Weighted clusters for the spin-1/2 Heisenberg model on a six-coordinated trigonal net, J = (1, 1, 1)

Spins 1/2 sit on an infinite six-coordinated trigonal net. Its 3D cell has three sites (A1 to A3), and A3(−1,0,1) is A3 shifted by (−1,0,1) cells. Each cell's nine bonds form three symmetry classes:
class 1, J₁ = 1: A1–A2, A1–A3(−1,0,1), A2–A3(−1,0,−1) (making chains)
class 2, J₂ = 1: A1–A2(0,1,1), A1–A3(0,1,0), A2–A3 (making chains)
class 3, J₃ = 1: A1–A1(1,1,0), A2–A2(0,1,0), A3–A3(1,0,0) (making chains)
H = Σ J Sᵢ·Sⱼ counts each bond once, with ħ = 1. Bound the ground-state energy per site, e.

Bounds are rounded outwards (lower ones down, upper ones up), and a tiny safety margin can shift even round values. Unless stated otherwise, gaps and percentages come from the printed numbers.

Let c₁, c₂, c₃ be the means of ⟨S·S⟩ over each class. Then e = c₁ + c₂ + c₃. Adding angular momenta shows 2c₁ + 2c₂ + 2c₃ ≥ −2 on a six-arm star (A1, A2, A3(0,1,0), A1(1,1,0), A1(−1,−1,0), A2(0,1,1), A3(−1,0,1)). Multiplying by 0.5 gives e ≥ −1.0000.

Any state bounds e from above. These repeat a unit along the given cell vectors, perhaps with commuting or disjoint gates on top, so that interval arithmetic can evaluate them on the infinite lattice.
optimized unit | repeated by | e ≤
nine unentangled spins | (1,1,−1) (1,0,1) (0,1,1) | −0.5948
nine spins with 27 commuting gates exp(−iθSᶻSᶻ), one a bond, in local axes | (1,1,−1) (1,0,1) (0,1,1) | −0.7310
one 9-site cluster | (1,1,−1) (1,0,1) (0,1,1) | −0.6585
one 9-site cluster joined by two 4-site gates | (1,1,−1) (1,0,1) (0,1,1) | −0.7034

For Anderson's cluster bound, spread one cell's total couplings, 3 for c₁, 3 for c₂ and 3 for c₃, over the matching terms in a cluster, to make an operator W. Averaged over its symmetry copies, ⟨W⟩ = 3e in the ground state, so e ≥ λ/3 for its lowest eigenvalue λ. The weights can be tuned, and other terms added with weights that cancel over equivalent places, since neither changes that average. These are five of 46 clusters tried with tuned weights, each the best trade-off of bound and simplicity in its size range, except V, picked as a weaker contrast:
I, A1 with four of its six neighbours and one further site: A1, A3(0,1,0), A2(0,1,1), A2, A1(−1,−1,0), A2(0,1,0)
II, A1 with its six neighbours and one further site: A1, A3(0,1,0), A2(0,1,1), A2, A3(−1,0,1), A1(−1,−1,0), A1(1,1,0), A2(0,1,0)
III, A1 with its six neighbours and four further sites: A1, A3(0,1,0), A2(0,1,1), A2, A3(−1,0,1), A1(−1,−1,0), A1(1,1,0), A3(−1,0,0), A2(0,0,1), A2(0,1,0), A3
IV, A1 with its six neighbours and six further sites: A1, A3(0,1,0), A2(0,1,1), A2, A3(−1,0,1), A1(−1,−1,0), A1(1,1,0), A3(−1,0,0), A2(0,0,1), A2(0,1,0), A3, A3(−1,1,0), A3(0,0,1)
V, a hexagon with seven of its 23 neighbours: A1, A3(0,1,0), A3(1,1,0), A1(1,0,0), A3(0,0,1), A3(−1,0,1), A2(1,1,1), A2(0,0,1), A1(0,−1,0), A2(0,1,1), A1(1,1,0), A2(1,1,0), A2(1,0,0)

The table has certified lower bounds on e, with the number of free weights in brackets. The gap is from a row's best bound to the best trial state's energy, relative to that energy's magnitude, 0.7310.
cluster | sites | bonds by class | equal weights | tuned weights | added pair terms | added four-site terms | gap | seconds
I | 6 | 1+3+2 | −1.2460 | −1.1663 (3) | −1.1663 (4) | none free | 60% | 0.1
II | 8 | 2+3+3 | −1.0848 | −1.0001 (5) | −1.0001 (8) | none free | 37% | 0.1
III | 11 | 3+5+5 | −1.0761 | −0.9635 (10) | −0.8734 (29) | not run | 19% | 1
IV | 13 | 4+6+7 | −1.0955 | −0.9523 (14) | −0.8667 (45) | not run | 19% | 19
V | 13 | 5+7+6 | −1.0591 | −1.0101 (15) | −0.9400 (43) | not run | 29% | 5
On IV, tuned weights close 39% of the gap from −1.0955 and added pair terms 23%. The 11 sites of III beat the 13 of V by 0.0666.

Number the sites of IV from 1 to 13. Each row's terms share its weight evenly.
for | terms | equal weight | mean in a ground state of that W | tuned weight
c₁ | 1–4 | 0.75 | −0.280 | 1.33
c₁ | 1–5 | 0.75 | −0.396 | 1.31
c₁ | 3–12 | 0.75 | −0.661 | 0.09
c₁ | 8–9 | 0.75 | −0.519 | 0.27
c₂ | 1–2 | 0.5 | −0.249 | 0.88
c₂ | 1–3 | 0.5 | −0.171 | 1.2
c₂ | 2–10 | 0.5 | −0.579 | −0.02
c₂ | 4–11 | 0.5 | −0.568 | 0.24
c₂ | 6–8 | 0.5 | −0.409 | 0.4
c₂ | 9–13 | 0.5 | −0.376 | 0.3
c₃ | 1–6 | 3/7 | −0.227 | 1.15
c₃ | 1–7 | 3/7 | −0.333 | 0.87
c₃ | 2–12 | 3/7 | −0.229 | −0.04
c₃ | 3–9 | 3/7 | −0.096 | 0.43
c₃ | 4–10 | 3/7 | −0.292 | 0.04
c₃ | 5–13 | 3/7 | −0.418 | 0.25
c₃ | 8–11 | 3/7 | −0.080 | 0.3
Equal weights let c₂ be −0.579 on 2–10 but −0.171 on the equivalent 1–3. Tuning gives these two terms the weights −0.020 and 1.2, and both means become −0.298 in a mixture of the tuned W's lowest states. For total Sᶻ = 1/2, 3/2, 5/2, 7/2, 9/2, W's lowest levels are −2.8574, −2.8553, −2.8431, −2.8041, −2.4284, and no other sector goes below the least of them. With these rounded weights, interval Cholesky factorization proves W ≥ −2.8575, so e ≥ −0.9525. The table's −0.9523 comes from a separate certificate, with the weights tuned to seven decimals.

That optimum still tells apart operators that the lattice makes equivalent. Added terms equalize the sets (a), (b) and (c) in turn, each the best of up to four tried, using ten of the 31 further free weights.
set | added terms | mean just before its turn | weight
(a) | S·S on 1–8 | 0.064 | −0.159
(a) | S·S on 1–9 | 0.069 | −0.067
(a) | S·S on 2–7 | 0.249 | 0.681
(a) | S·S on 4–8 | −0.019 | −0.249
(a) | S·S on 5–9 | −0.026 | −0.243
(a) | S·S on 10–12 | 0.235 | 0.037
(b) | S·S on 3–6 | 0.163 | 0.416
(b) | S·S on 3–13 | −0.077 | −0.2
(b) | S·S on 6–11 | −0.080 | −0.213
(b) | S·S on 10–11 | 0.103 | −0.003
(c) | S·S on 4–12 | −0.240 | −0.038
(c) | S·S on 7–9 | 0.060 | 0.023
(c) | S·S on 7–12 | −0.078 | 0.015
The 17 earlier weights are now 1.463, 1.449, 0.078, 0.01, 1.377, 1.404, 0.011, 0.149, 0.073, −0.014, 1.322, 1.36, 0.035, 0.118, 0.039, 0.139, −0.013. With this rounding, W ≥ −2.6510, so e ≥ −0.8837, a gain of 0.0688. With unrounded weights, the three steps bring 70%, 28% and 2% of the gain. The table's −0.8667 comes from a separate certificate, with all 45 free weights tuned to seven decimals.

The best lower bound is the table's entry for IV with added pair terms, whose certificate isn't printed. So −0.8667 ≤ e ≤ −0.7310, which is 0.1362 to 0.2719 below the unentangled state's −0.5948. Diagonalizing 15 sites with periods (1,2,−1) (1,1,1) (1,−1,0) gives an uncertified −0.6041, which the upper bound rules out for the infinite lattice.
uncertified mean | optimum of cluster IV | best trial state | difference × coefficient in e
c₁ | −0.3292 | −0.2896 | 0.0396
c₂ | −0.2917 | −0.2896 | 0.0021
c₃ | −0.2457 | −0.1519 | 0.0938
The last column adds up to 0.1355, which differs from cluster IV's gap of 0.1357 owing to rounding.

Retuning cluster IV, without added terms, at other values of J₃ gives these bounds, beside its uncertified means:
J₃ | e ≥ | c₁ | c₂ | c₃
0.25 | −0.7768 | −0.38 | −0.35 | −0.18
0.5 | −0.8257 | −0.38 | −0.34 | −0.21
0.75 | −0.8838 | −0.37 | −0.32 | −0.25
1.25 | −1.0317 | −0.34 | −0.27 | −0.34
1.5 | −1.1213 | −0.31 | −0.25 | −0.38
2 | −1.3230 | −0.26 | −0.21 | −0.42
Used as a trial state at another J₃, the original ground state has energy e + (c₃)(J₃ − 1), which can't be below that row's bound. Since e ≤ −0.7310, J₃ = 2 gives c₃ ≥ (−1.3230 + 0.7310)/1 ≥ −0.592 and J₃ = 0.25 gives c₃ ≤ (−0.7768 + 0.7310)/(−0.75) ≤ 0.062.